An off-centre donor in a parabolic well and a parallel magnetic field

The confinement has ω_x = 2, and B = 1 lies along z. In effective atomic units and without spin, H = ½(p + A)² + 2(x − 0.5)² − 1/r, with A = (0, x, 0). Enclose E, the lowest level with even parity under z → −z, in the 3D continuum.

Bounds, including intermediate ones, are rounded outwards (lower ones down, upper ones up), and each ε up to which W ≥ 0 is proved is rounded down. Gaps and percentages come from the printed numbers.

Expanded, H = H₀ − 1/r with H₀ = ½p² + 2.5x² − 2x + x p_y + 0.5. Its normal modes have Ω⁴ − 5Ω² = 0, or Ω = 0 and 2.236, and motion along z is free. So its spectrum in the sector starts at E₀ ≈ 1.118.

By the diamagnetic inequality, 0.35(p + A)² − 1/r ≥ −0.5/0.7. The rest of H is at least 0.5678, so E ≥ −0.1465. Giving 0.26p² to the attraction puts its level n = 1 at −0.5/0.52. Then H₀ − 0.26p² has Ω⁴ − 2.4Ω² = 0, or Ω = 0 and 1.5492; and a classical minimum of −13/70, so it's at least 0.5888. Together, E ≥ −0.3728. From above, the trial function e^(−λr) with nℓ, m = 1s, 0 has ⟨H⟩ = 0.5λ² − λ + 0.5 + 2.5/λ², and λ = 1.8 gives E ≤ 1.0917.

To prove E ≥ ε, show that H − ε has no negative eigenvalue. For a share t of the kinetic energy, write H − ε = [t(p² + λ²)/2 − 1/r] + W. The bracket is diagonal in the Sturmians, which are Coulomb functions with the common exponent λ and ⟨1/r⟩ = 1. Its entries are tλn − 1, with n = radial nodes + ℓ + 1, so only the first few are negative. If W ≥ 0, then W ≥ WP(PWP)⁻¹PW for any projector P (Aronszajn), and with P on a few Sturmians that leaves a finite matrix. For one function φ, with w = ⟨s, Wφ⟩ on each Sturmian s, the determinant changes sign, so that one negative eigenvalue is lifted, if ⟨φ, Wφ⟩ + Σw²/(tλn − 1) < 0. Sturmians left out of a table have w = 0.

Take t = 0.27, λ = 2.5 and ε = 0.06. Then H₀ − 0.135p² has Ω⁴ − 3.65Ω² = 0, or Ω = 0 and 1.9105; and a classical minimum of −27/530, so it's at least 0.90430. That is at least ε + tλ²/2 = 0.90375, so W ≥ 0. For the single Sturmian φ with nℓ, m = 1s, 0,
  Wφ = [1.825/r − 2.685 + 2.5x² − 2x + x p_y]φ.
The table has each operator's element between s and φ at λ = 1. By scaling, w is their sum with the weights −2.685/2.5 = −1.074, 2.5/2.5³ = 0.16, −2/2.5² = −0.32 and 1/2.5 = 0.4, plus 1.825 for s = φ.
s (nℓ, m) | overlap | x² | x | x p_y | w | tλn − 1 | w²/(tλn − 1)
1s, 0 | 1 | 1 | 0 | 0 | 0.9110 | −0.325 | −2.554
2s, 0 | −√2/2 | −3√2/2 | 0 | 0 | 0.4200 | 0.35 | 0.5040
2p, 1 | 0 | 0 | −1 | 0 | 0.3200 | 0.35 | 0.2926
2p, −1 | 0 | 0 | 1 | 0 | −0.3200 | 0.35 | 0.2926
3s, 0 | 0 | √3 | 0 | 0 | 0.2771 | 1.025 | 0.07491
3p, 1 | 0 | 0 | 1/2 | 0 | −0.1600 | 1.025 | 0.02498
3p, −1 | 0 | 0 | −1/2 | 0 | 0.1600 | 1.025 | 0.02498
3d, 2 | 0 | 3/2 | 0 | 1/2 | 0.4400 | 1.025 | 0.1889
3d, 0 | 0 | −√6/2 | 0 | 0 | −0.1960 | 1.025 | 0.03748
3d, −2 | 0 | 3/2 | 0 | −1/2 | 0.04000 | 1.025 | 0.0016
4s, 0 | 0 | −1/2 | 0 | 0 | −0.08000 | 1.7 | 0.0038
4d, 2 | 0 | −√6/4 | 0 | 0 | −0.09798 | 1.7 | 0.0056
4d, 0 | 0 | 1/2 | 0 | 0 | 0.08000 | 1.7 | 0.0038
4d, −2 | 0 | −√6/4 | 0 | 0 | −0.09798 | 1.7 | 0.0056
The last column and ⟨φ, Wφ⟩ = 0.9110 add up to −0.18 < 0. That lifts the bracket's only negative entry, so E ≥ 0.06.

Now P takes all Sturmians with n ≤ N. The upper bound is Rayleigh–Ritz's in the same shells, with its own λ, and both are checked in interval arithmetic.
N | functions | λ | t | lower | upper | gap/binding | seconds, given λ
1 | 1 | 2.4 | 0.28 | 0.07 | 1.10 | 1.4 | 0.02
2 | 4 | 1.9 | 0.35 | 0.15 | 0.67 | 0.69 | 0.02
3 | 10 | 2.5 | 0.224 | 0.24 | 0.51 | 0.36 | 0.03
5 | 35 | 2.5 | 0.205 | 0.316 | 0.394 | 0.10 | 0.03
7 | 84 | 3 | 0.147 | 0.344 | 0.3700 | 0.034 | 0.1
10 | 220 | 4 | 0.087 | 0.3583 | 0.3636 | 0.0070 | 0.2
14 | 560 | 4 | 0.086 | 0.36172 | 0.36234 | 8.2e-4 | 2
With E₀ ≈ 1.118034, the binding energy obeys 0.75569 ≤ E₀ − E ≤ 0.75632, and relative gaps use its lower end. The earlier lower bounds fall short of the best upper one by 67% (diamagnetic inequality), 97.3% (shared kinetic energy) and 40% (one-function projection).

Keeping only the lowest angular momenta, at N = 10 and the same λ, with t searched afresh:
max ℓ | its weight in ψ at N = 14 (uncertified) | lower | upper
0 | 0.7539 | −0.06 | 0.97
1 | 0.1614 | 0.15 | 0.59
2 | 0.0576 | 0.25 | 0.454
3 | 0.0153 | 0.299 | 0.409
4 | 0.0076 | 0.324 | 0.384

At N = 10 and λ = 4, a small t leaves more Sturmians with tλn < 1, and a large t makes W ≥ 0 fail sooner:
t | 1/(tλ) | W ≥ 0 is proved up to ε = | lower
0.009 | 27.8 | 1.0398 | none found
0.02 | 12.5 | 0.9442 | none found
0.05 | 5.00 | 0.6830 | 0.344
0.087 | 2.87 | 0.3600 | 0.3583
0.17 | 1.47 | −0.3685 | −0.369

The best Ritz function's moments (uncertified), with the first trial's in brackets, are ⟨1/r⟩ ≈ 1.22 (1.80), ⟨x²⟩ ≈ 0.362 (0.309), ⟨y²⟩ ≈ 0.666 (0.309), ⟨z²⟩ ≈ 0.733 (0.309), ⟨x⟩ ≈ 0.380 (0) and ⟨L_z⟩ ≈ −0.0420 (0).

Varying the offset, which leaves E₀ the same:
offset | binding at least | at most
0.05 | 0.88944 | 0.89023
0.3 | 0.8386 | 0.8397
0.5 | 0.75569 | 0.75632
0.65 | 0.6791 | 0.6823